The first electron miniband of a CdTe/CdMgTe superlattice with three layers in 7.2 nm

At zero in-plane momentum, an electron's envelope u(z) has H = −(d/dz) p (d/dz) + V, with p = (38.1/m) meV nm² for a relative mass m. These model layers repeat without end:

layer | material | d (nm) | V (meV) | m
1 | Cd0.7Mg0.3Te | 1.2 | 360 | 0.12
2 | CdTe | 4 | 0 | 0.1
3 | Cd0.9Mg0.1Te | 2 | 120 | 0.11

Enclose miniband 1 for all Bloch vectors, in meV.

All bounds are rounded outwards (lower ones down, upper ones up). Widths, gaps and percentages come from the printed bounds.

A free (Neumann) cut lets u jump, so it can only lower the levels. A hard (Dirichlet) one forces u = 0, and can only raise them. Neither leaves any dependence on the Bloch vector. Cutting all three interfaces leaves boxes with levels V + p(jπ/d)², from j = 0 if free and j = 1 if hard. Here p ≈ 317.50, 381.00, 346.364 and pπ²/d² ≈ 2176.1, 235.02, 854.62. Rounded outwards, the free levels start 0, 120 and the hard ones 236, 941.

Each level is certified by a count. A layer's solution with end values u and w gives ⟨H − E⟩ = a(u² + w²) − 2buw, where q = √(|E − V|/p), a = pq cot qd and b = pq/sin qd (hyperbolic if E < V). Adding these forms gives an exact Schur complement, a cyclic matrix in which neighbouring interfaces couple by −b (the last by +b if u is antiperiodic). So the levels below E number Σ ⌊qd/π⌋, over layers with E > V, plus that matrix's negative pivots (Wittrick–Williams).

By Floquet theory the bottom of miniband 1 is the first periodic level. At E = 63.4, with p and q unrounded in the later columns:

layer | E − V | q | qd | a | b
1 | −296.6 | 0.9665 | 1.160 | 373.79 | 213.41
2 | 63.4 | 0.4079 | 1.632 | −9.48 | 155.71
3 | −56.6 | 0.4042 | 0.808 | 209.37 | 155.66

From the interface before layer 1, the diagonal is 583.16, 364.31, 199.89 and the corner entry −155.66. These rounded entries have pivots 583, 286, 0.31, of the same signs as the exact ones, so the count is 0 + 0 = 0 and the bottom is above 63.4.

The top of miniband 1 is the first antiperiodic level. At E = 87.8:

layer | E − V | q | qd | a | b
1 | −272.2 | 0.9259 | 1.111 | 365.44 | 217.08
2 | 87.8 | 0.4800 | 1.920 | −66.64 | 194.66
3 | −32.2 | 0.3049 | 0.610 | 194.13 | 162.90

From the interface before layer 1, the diagonal is 559.57, 298.80, 127.49 and the corner entry 162.90. These rounded entries have pivots 560, 215, −0.47, of the same signs as the exact ones, so the count is 0 + 1 = 1 and the top is below 87.8.

Bisecting on the same count gives the levels for each choice of cut:

cut at | bottom ≥ | top ≤ | excess over the last row's width | time
every interface | 0 | 236 | 871% | –
middle of layer 1 only | 60.1 | 91.5 | 29% | 49 ms on average
middle of layer 2 only | 58 | 203 | 497% | –
middle of layer 3 only | 53.7 | 100.1 | 91% | –
no cut | 63.44 | 87.74 | – | 42 ms

The free cut in layer 1 loses about 3.3 at the bottom. Adding γu² just after it and subtracting γu² just before it changes nothing in the uncut crystal, but makes the bound 62.60 at γ = 47, 63.44 at γ = 94 and 57.09 at γ = 190 meV nm. These γ are chosen from the uncut crystal's edge state, as about half, once and twice its p(du/dz)/u ≈ 93.6 there.

With no cut, the bottom is also at most 63.45 and the top at least 87.73, so the width lies in [24.28, 24.30]. Miniband 2 starts in [214.64, 214.65], so the gap above lies in [126.90, 126.92].